Partition function of an Ising ferromagnet on a small-world ring

Spins σ = ±1 on sites a to h have H = −ΣJσσ′ over 13 bonds.
J = 1: ah, be, cd, de, dg, ef, fg, gh
J = 2: bf, ce, eh
J = 3: ab, bc
Bound ln Z at kT = 3.

Bounds are rounded outwards (lower ones down, upper ones up), and the gaps between them come from the printed numbers.

As a trial state, keep only the tree ab, bc, bf, ce, de, eh, gh. Correlations multiply along it, with t₁ = tanh(1/3) = 0.3215, t₂ = tanh(2/3) = 0.5828 and t₃ = tanh(1) = 0.7616, so the other bonds' J⟨σσ⟩ are: ah via bce, t₂²t₃²; be via c, t₂t₃; cd via e, t₁t₂; dg via eh, t₁²t₂; ef via cb, t₂²t₃; fg via bceh, t₁t₂³t₃. Gibbs–Bogoliubov adds (t₁t₂ + t₂t₃ + t₁²t₂ + t₂²t₃ + t₂²t₃² + t₁t₂³t₃)/T to 8 ln 2 + 2 ln cosh(1) + 3 ln cosh(2/3) + 2 ln cosh(1/3), so ln Z ≥ 7.542. Retuning the tree's correlations gives 7.898, with ce moving most, to 0.95.

If a random tree contains each bond with probability ρ, then H is the mean of tree models with couplings J/ρ, and convexity bounds ln Z from above. With the two trees
ab, ah, be, bf, cd, de, fg
ab, bc, ce, dg, ef, eh, gh
equally likely, ln Z ≤ 8 ln 2 + ln cosh(1) + 4 ln cosh(2/3) + (1/2) ln cosh(2) + (3/2) ln cosh(4/3) ≤ 8.533. Weighting all spanning trees by Π|J| makes ρ = |J| times the effective resistance: it runs from about 0.27 on be to about 0.83 on ab. The unrounded values give 8.453.

Any n sites can hold Σρ ≤ n − 1, and within that limit the best ρ evens out |J|/ρ. Taking the densest part each time, and then contracting it, gives the bonds among a, b, c, e, f, h, with Σ|J| = 15 for five tree bonds; then cd, de, dg, fg, gh, with Σ|J| = 5 for two tree bonds. So ln Z ≤ 8 ln 2 + 5 ln cosh(1) + 2 ln cosh(5/6) ≤ 8.341, whatever the signs.

Splitting Z by the relative signs of some spins merges them into one, which feels the sum of their fields. Each line bounds one branch's ln Z with its own best ρ, after any constant ΣJσσ′/T among the merged spins.
e = g: field b + 2c + 2d + 2f + 3h; 7 ln 2 + 5 ln cosh(17/15) + ln cosh(1) ≤ 7.9799
e = −g: field b + 2c + h; 7 ln 2 + 3 ln cosh(1) + 2 ln cosh(2/3) + ln cosh(1/3) ≤ 6.6229
e = g = b: field 3a + 5c + 2d + 4f + 3h; 1/3 + 6 ln 2 + ln cosh(5/3) + ln cosh(4/3) + 2 ln cosh(7/6) + ln cosh(1) ≤ 7.7741
e = g = −b: field −3a − c + 2d + 3h; −1/3 + 6 ln 2 + 2 ln cosh(7/6) + 2 ln cosh(2/3) ≤ 5.3727
e = −g = b: field 3a + 5c + 2f + h; 1/3 + 6 ln 2 + ln cosh(5/3) + ln cosh(1) + 2 ln cosh(2/3) + ln cosh(1/3) ≤ 6.4041
e = −g = −b: field −3a − c − 2f + h; −1/3 + 6 ln 2 + ln cosh(1) + 2 ln cosh(2/3) + 2 ln cosh(1/3) ≤ 4.7835
e = g = b = a: field 5c + 2d + 4f + 4h; 4/3 + 5 ln 2 + ln cosh(5/3) + 2 ln cosh(4/3) + ln cosh(1) ≤ 7.6562
e = g = b = −a: field 5c + 2d + 4f + 2h; −2/3 + 5 ln 2 + ln cosh(5/3) + ln cosh(4/3) + ln cosh(1) + ln cosh(2/3) ≤ 5.1563
e = g = −b = a: field −c + 2d + 4h; −4/3 + 5 ln 2 + ln cosh(4/3) + 2 ln cosh(2/3) ≤ 3.2548
e = g = −b = −a: field −c + 2d + 2h; 2/3 + 5 ln 2 + 3 ln cosh(2/3) ≤ 4.7549
e = −g = b = a: field 5c + 2f + 2h; 4/3 + 5 ln 2 + ln cosh(5/3) + 2 ln cosh(2/3) + ln cosh(1/3) ≤ 6.2772
e = −g = b = −a: field 5c + 2f; −2/3 + 5 ln 2 + ln cosh(5/3) + ln cosh(2/3) + ln cosh(1/3) ≤ 4.0697
e = −g = −b = a: field −c − 2f + 2h; −4/3 + 5 ln 2 + 2 ln cosh(2/3) + 2 ln cosh(1/3) ≤ 2.6565
e = −g = −b = −a: field −c − 2f; 2/3 + 5 ln 2 + ln cosh(2/3) + 2 ln cosh(1/3) ≤ 4.4490
The table sums Z over these branches and those of further splits, giving each its own retuned tree for the lower bound. The spins are picked greedily for the upper bound, in an untimed search. Gaps are relative to ln Z − 8 ln 2, which by enumeration is 2.486.
spins merged | ln Z ≥ | ln Z ≤ | gap | time
eg | 7.986 | 8.209 | 9.0% | 0.06 s
egb | 8.018 | 8.107 | 3.6% | 0.08 s
egba | 8.027 | 8.046 | 0.76% | 0.08 s
egbac | 8.030 | 8.031 | 0.040% | 0.02 s

Of three rings of 3 bonds, none is frustrated; of six rings of 4 bonds, none is frustrated. Enumeration gives the levels −20 (×2), −14 (×4), −12 (×8), −10 (×4), … and ln Z = 8.031. Bethe's choice ρ = 1 gives 7.472, which the bounds already show to be too low. At other temperatures, without branching, ln Z is bounded as follows.
T | tree ≥ | exact | reweighted ≤
12 | 5.66 | 5.68 | 5.75
6 | 6.04 | 6.13 | 6.32
3/2 | 14.07 | 14.09 | 14.19
3/4 | 27.36 | 27.36 | 27.37